15 particles with the Gaussian core exp(−2r²) in a periodic 3D cell

15 identical classical particles lie in a periodic cell of volume 15, which is a cube. They and their images interact by v(r) = exp(−2r²). Enclose e₀, the least value of the energy per particle e.

Bounds, including those on the frustration, are rounded outwards (lower ones down, upper ones up). Gaps come from the printed bounds.

The edges are 2.466, 2.466, 2.466, and the wave exp(2πik·x) with indices (n₁ n₂ n₃) has k² = q/6.082, where q = n₁² + n₂² + n₃². Take Ewald's split v = s + w with w = v and s = 0, as this Gaussian is wide, and let a hat denote the Fourier transform. Then e = b + ½ Σ s(r) + ½ Σ m ŵ(k). The first sum is over a particle's partners and images, averaged over particles, and the second over k ≠ 0, with m = |Σ exp(2πik·x)|²/225. The constant is b = [ŵ(0) − w(0)]/2 = 0.484351. Both sums are nonnegative, so e₀ ≥ 0.4843.

A Bravais lattice fits if its reciprocal basis has integer indices with determinant ±15. The best found are:
basis | q | first three r (partners) | ½ Σ m ŵ | e, at most
(1 −1 −2) (2 −1 1) (0 3 0) | 6, 6, 9 | 0.973 (2), 1.103 (4), 1.163 (4) | 0.035127 | 0.51948
(1 −1 −2) (1 2 1) (2 −1 2) | 6, 6, 9 | 0.854 (2), 1.163 (2), 1.197 (4) | 0.0471 | 0.5315
(1 0 2) (2 −1 −1) (0 3 0) | 5, 6, 9 | 0.901 (2), 1.103 (6), 1.424 (4) | 0.0525 | 0.5369
(1 0 2) (1 2 −1) (2 −1 −2) | 5, 6, 9 | 0.885 (2), 1.053 (2), 1.163 (2) | 0.0528 | 0.5372
The best of 304 numerical descents is lower by 0.00075. A particle's nearest partners average 0.53 at 0.98, 1.6 at 1.01, 1.6 at 1.04, 1.6 at 1.10, 1.6 at 1.17 and 1.6 at 1.18, and its verified energy gives e₀ ≤ 0.51873.

Following Delsarte and Yudin, move a function g(x) = Σ g_k cos(2πk·x)/15 from the first sum to the second. Both stay nonnegative if g lies below s summed over images and g_k ≥ −ŵ(k), and the bound rises by [g₀ − g(0)]/2. Linear programs find g, and Taylor bounds on boxes prove the inequality. Gaps are relative to the 0.0344 between b and the upper bound. Unused waves have g_k = 0, so their ½ Σ m ŵ is dropped, which is listed for the best trial on the same scale. The relaxed (dual) optimum can give an unused wave an impossible m ≤ −0.002, and the first with k² < 5.5 is named.
q up to | waves | lower bound | gap | dropped | violated | seconds
2 | 18 | no gain | – | 95% | – | 0.05
4 | 32 | no gain | – | 85% | – | 0.05
6 | 80 | 0.4924 | 77% | 40% | m(3 1 1) = −0.040 | 0.2
14 | 250 | 0.51041 | 24% | under 0.1% | m(4 1 0) = −0.016 | 0.2
22 | 460 | 0.51055 | 24% | under 0.1% | m(5 1 0) = −0.031 | 0.4
29 | 690 | 0.51058 | 24% | under 0.1% | m(5 2 1) = −0.0042 | 0.5
So 0.51058 ≤ e₀ ≤ 0.51873.

Some waves of the best certificate, with m averaged over those related by symmetry (uncertified; 0 means zero within the solvers' tolerance):
indices | number | q | k | ŵ | ŵ + g_k | m, relaxed | m, trial
(1 0 0) | 6 | 1 | 0.405 | 0.875 | 0.734 | 0 | 1×10⁻⁷
(1 1 0) | 12 | 2 | 0.573 | 0.389 | 0.290 | 0 | 0.00065
(1 1 1) | 8 | 3 | 0.702 | 0.173 | 0.106 | 0 | 0.0051
(2 0 0) | 6 | 4 | 0.811 | 0.0767 | 0.0327 | 0 | 0.0002
(2 1 0) | 24 | 5 | 0.907 | 0.0341 | 0.00588 | 0 | 0.011
(2 1 1) | 24 | 6 | 0.993 | 0.0151 | 0 | 0.060 | 0.059
(2 2 0) | 12 | 8 | 1.147 | 0.00299 | 0 | 0.80 | 0.73
(2 2 1) | 24 | 9 | 1.216 | 0.00133 | 0 | 0.027 | 0.013
(3 0 0) | 6 | 9 | 1.216 | 0.00133 | 0 | 0.093 | 0.045
(3 1 0) | 24 | 10 | 1.282 | 0.000590 | 0 | 0.026 | 0.029
Over all waves, and from unrounded values, the trial's ½ Σ (ŵ + g_k) m is 70% of the gap, with 26% from (1 1 1), and its pairs' s − g is the rest.

The infinite bcc crystal has e = 0.50793. This cell provably frustrates it, by between 0.0026 and 0.011 per particle.